The ground-state spin of Fe₁₂ as a ring of 4 diamonds

All 12 sites are Fe³⁺ (s = 5/2). H = Σ J Sᵢ·Sⱼ over 20 bonds (model values, cm⁻¹):
J = 30 on 1–2, 1–3, 1–11, 1–12, 2–4, 3–4, 4–5, 4–6, 5–7, 6–7, 7–8, 7–9, 8–10, 9–10, 10–11, 10–12
J = 20 on 2–3, 5–6, 8–9, 11–12
Without diagonalizing, which total spin from 0 to 30 has the least energy E(S)? M is the total Sᶻ.

Bounds are rounded outwards (lower ones down, upper ones up). Differences and the percentage come from the printed bounds.

Lieb–Mattis fails on the loop 1–2–3–1, with its 3 antiferromagnetic bonds. A best collinear state turns 2, 3, 5, 6, 8, 9, 11, 12 down and frustrates 2–3, 5–6, 8–9, 11–12, for an energy −3500 + 2×500 = −2500 and |M| = 10.

S(A) sums the spins on the sites A, and a ⊗ b → c gives the sizes of two spins and of their sum. In a coupled state Sᵢ acts as gᵢS(A) (projection theorem), with g = 1 at first. Joining A to B adds the energy K times the product S(A)·S(B), where K = Σ J gᵢgⱼ over the bonds between them:
  Align S(2,3,11,12) to 10: g = 1/4, inner bonds 2×20×6.25 = 250.
  Align S(4,10) to 5: g = 1/2.
  Align S(5,6,8,9) to 10: g = 1/4, inner bonds 2×20×6.25 = 250.
  S(5,6,8,9) with S₇, 10 ⊗ 5/2 → 15/2: product (63.75 − 110 − 8.75)/2 = −27.5, K = 4×30×(1/4) = 30, energy −825; g scales by (110 − 27.5)/63.75 = 22/17 and −5/17.
  S₁ with S(2,3,11,12), 5/2 ⊗ 10 → 15/2: product (63.75 − 8.75 − 110)/2 = −27.5, K = 4×30×(1/4) = 30, energy −825; g scales by (8.75 − 27.5)/63.75 = −5/17 and 22/17.
  S(1,2,3,11,12) with S(5…9), 15/2 ⊗ 15/2 → 15: product (240 − 63.75 − 63.75)/2 = 56.25, K = 0, energy 0; g scales by 1/2 and 1/2.
  S(1,2,3,5…9,11,12) with S(4,10), 15 ⊗ 5 → 10: product (110 − 240 − 30)/2 = −80, K = 8×30×(11/68)×(1/2) = 330/17, energy −26400/17.
So min E ≤ 2×250 − 2×825 − 26400/17 = −45950/17, with S = 10. A matrix-product state certifies E(10) ≤ −2766.9. Any sector with a lower bound above that is out.

Split H − 210M into solvable pieces and their symmetry images, whose minima add up to a lower bound. M′ is a piece's own M:
  20 S₁·S(2,3) − 70M′ is least at 5/2 ⊗ 5 → 5/2: 20×(−15) − 70×(5/2) = −475 [8 images]
  5 S(1,2,3)² − 35M′ is least at spin 5/2: 5×8.75 − 35×(5/2) = −43.75 [8 images]
Bonds in several pieces get their full J: 20 + 10 = 30 on 1–2; 2×10 = 20 on 2–3 (and bonds equivalent by symmetry). The pieces' fields total 2×70 + 2×35 = 210 on every site. Subtract the squares' s(s+1) terms, 1050. The sum is −8×475 − 8×43.75 − 1050 = −5200, so at M = S, E(S) ≥ −5200 + 210S. That reaches −2766.9 at S ≈ 11.59, and excludes S ≥ 12.

A moment bound minimizes ⟨H⟩ requiring only ⟨O†O⟩ ≥ 0 for spin polynomials O of a given degree (at degree 3, scalars and vectors on connected sites), and that S² acts as S(S+1) in the moments used. Optimality adds two facts about a sector's lowest state: ⟨[H, Sᵢ·Sⱼ×Sₖ]⟩ = 0, and ⟨[O, [H, O]]⟩ ≥ 0 for O = Σ c Sᵢ·Sⱼ. Certified bounds on E(S) (costs are for S = 10), with a dash where one wasn't run:
S | multiplets | degree 1 (7 moments, <0.1 s) ≥ | degree 2 (109, <0.1 s) ≥ | + optimality (109, 0.1 s) ≥ | + degree 3 (327, 0.4 s) ≥ | trial ≤
0 | 1,949,156 | −2450.1 | – | – | – | –
1 | 5,696,691 | −2612.4 | – | – | – | –
2 | 9,010,561 | −2724.9 | −2275.8 | – | – | –
3 | 1.2×10⁷ | −2829.9 | −2355.8 | – | – | –
4 | 1.3×10⁷ | −2929.2 | −2430.6 | – | – | –
5 | 1.4×10⁷ | −3023.1 | −2500.2 | – | – | –
6 | 1.5×10⁷ | −3111.9 | −2564.6 | – | – | –
7 | 1.4×10⁷ | −3195.5 | −2623.7 | – | – | –
8 | 1.3×10⁷ | −3274.0 | −2677.7 | – | – | –
9 | 1.1×10⁷ | −3347.5 | −2726.3 | −2725.6 | −2723.1 | −2715.3
10 | 9,383,451 | −3416.0 | −2768.8 | −2768.4 | −2767.1 | −2766.9
11 | 7,582,366 | −3479.5 | −2603.6 | −2601.4 | −2595.8 | −2594.6
The spins not listed are already excluded.

Degree 1 removes S = 0, 1 and 2; degree 2 removes S = 3 to 9 and 11. E(10) is enclosed to 0.2 cm⁻¹ (0.0072% of 2766.9). So the ground state has S = 10, as the collinear state suggests. The lowest level of another spin lies between −2723.1 + 2766.9 = 43.8 and −2715.3 + 2767.1 = 51.8 cm⁻¹ higher.

Uncertified mean ⟨Sᶻᵢ⟩ at M = S = 10 in the last relaxation (trial state in brackets): −2.20 (−2.20) on {1,4,7,10}, 2.35 (2.35) on {2,3,5,6,8,9,11,12}.